Sn²⁹⁺ with a weaker or stronger exclusion principle

Sn²⁹⁺ (scandium-like tin) has 21 electrons and a fixed nucleus, with H = Σᵢ(−½∇ᵢ² − 50/rᵢ) + W (continuum, nonrelativistic, atomic units), where W sums 1/rᵢⱼ over 210 pairs. Suppose that the electrons were fermions with g spin states: g = 2 is the real case, and g = 21 has the same lowest energy as bosons. Bound the lowest energy E(g) for g = 1, 2, 3, 4, 8 and 21.

Bounds on energies and on their ratios are rounded outwards (lower ones down, upper ones up). Gaps and percentages come from the printed numbers.

Without W, shell n holds gn² particles at −1250/n²:

g | shell populations | Σ 1/(2n²) | E(g) ≥
1 | 1, 4, 9, 7 | 55/32 | −4297
2 | 2, 8, 11 | 47/18 | −6528
3 | 3, 12, 6 | 10/3 | −8334
4 | 4, 16, 1 | 73/18 | −10139
8 | 8, 13 | 45/8 | −14063
21 | 21 | 21/2 | −26250

Smearing the 21 electrons to Gaussians of width s lowers their repulsion, and their difference from a screening charge (charges q shaped like exp(−r²/a²)) has a positive Coulomb energy. Dropping that square gives Onsager's inequality W ≥ Σᵢu(rᵢ) − D, with u(r) = maxₛ[Σq erf(r/√(a² + s²))/r − 1/(√(2π)s)] and D = ΣΣqq′/√(π(a² + a′²)). That leaves independent electrons, whose lowest levels we add up. This holds for every g, with g(2l + 1) places in each level of −½∇² − 50/r + u.

For g = 1, (q, a) = (1.1, 0.04), (3, 0.093), (8, 0.21), (8.9, 0.51) gives D ≤ 660.74 and, per electron, the lower bounds 1s −1146.02, 2s −231.07, 2p³ −226.38, 3s −82.44, 3p³ −80.00, 3d⁵ −75.23, 4s −39.81, 4p³ −38.63, 4d³ −36.43, so E(1) ≥ −3019.81 − 660.74 ≥ −3681. Hartree–Fock for 1s 2s 2p³ 3s 3p³ 3d⁵ 4s 4p³ 4d³ gives E(1) ≤ −3631.

For g = 2, (q, a) = (1.9, 0.031), (6.7, 0.093), (12.2, 0.27) gives D ≤ 1024.70 (the unrounded sum of self-energies near 46.5, 193, 220 and cross terms near 147, 96.2, 323) and, per electron, the lower bounds 1s² −1094.86, 2s² −206.18, 2p⁶ −197.68, 3s² −72.89, 3p⁶ −69.47, 3d³ −63.45, so E(2) ≥ −4541.11 − 1024.70 ≥ −5566. Hartree–Fock for [Ar] 3d³ gives E(2) ≤ −5462.

For g = 3, (q, a) = (1.7, 0.023), (2.7, 0.052), (9.5, 0.11), (7, 0.3) gives D ≤ 1339.17 and, per electron, the lower bounds 1s³ −1053.11, 2s³ −190.86, 2p⁹ −179.28, 3s³ −69.24, 3p³ −65.29, so E(3) ≥ −5749.02 − 1339.17 ≥ −7089. Hartree–Fock for 1s³ 2s³ 2p⁹ 3s³ 3p³ gives E(3) ≤ −6935.

For g = 4, (q, a) = (2.4, 0.022), (4.3, 0.061), (12.1, 0.12), (2.2, 0.28) gives D ≤ 1760.38 and, per electron, the lower bounds 1s⁴ −1012.36, 2s⁴ −174.08, 2p¹² −159.89, 3s −64.73, so E(4) ≥ −6729.17 − 1760.38 ≥ −8490. Hartree–Fock for 1s⁴ 2s⁴ 2p¹² 3s gives E(4) ≤ −8281.

For g = 8, (q, a) = (2.8, 0.017), (4.4, 0.033), (6.8, 0.094), (7, 0.16) gives D ≤ 2314.37 and, per electron, the lower bounds 1s⁸ −945.71, 2s⁸ −164.75, 2p⁵ −148.91, so E(8) ≥ −9628.23 − 2314.37 ≥ −11943. Hartree–Fock for 1s⁸ 2s⁸ 2p⁵ gives E(8) ≤ −11620.

For g = 21, (q, a) = (3, 0.013), (11.4, 0.027), (6.5, 0.052) gives D ≤ 5645.91 (the unrounded sum of self-energies near 276, 1920, 324 and cross terms near 1288, 411, 1427) and, per electron, the lower bounds 1s²¹ −729.30, so E(21) ≥ −15315.30 − 5645.91 ≥ −20962. Hartree–Fock for 1s²¹ gives E(21) ≤ −20155. By hand, 21 copies of exp(−ζr) with ζ = 50 − 5 × 20/16 = 43.75 give −21ζ²/2 ≤ −20097.

Each gap, split by evaluating the steps in the determinant, against its exchange and self-interaction energy X (uncertified):

g | gap | gap/upper bound's size | smearing loss | dropped square | the rest | X | gap/X
1 | 50 | 1.4% | 18 | 30 | 2 | 91.8 | 0.54
2 | 104 | 1.9% | 47 | 56 | 1 | 116 | 0.90
3 | 154 | 2.2% | 70 | 81 | 3 | 133 | 1.2
4 | 209 | 2.5% | 96 | 110 | 3 | 154 | 1.4
8 | 323 | 2.8% | 146 | 174 | 3 | 178 | 1.8
21 | 807 | 4.0% | 342 | 456 | 9 | 281 | 2.9

Thomas–Fermi theory would make E proportional to g^(2/3), which ratios of the bounds can test.

g | (g/2)^(2/3) | E(g)/E(2), certified | that scaling is
1 | 0.630 | 0.652 to 0.674 | too small
3 | 1.310 | 1.245 to 1.298 | too large
4 | 1.587 | 1.487 to 1.555 | too large
8 | 2.520 | 2.087 to 2.187 | too large
21 | 4.795 | 3.621 to 3.838 | too large

So the exclusion principle costs Sn²⁹⁺ between 14589 and 15500 hartree.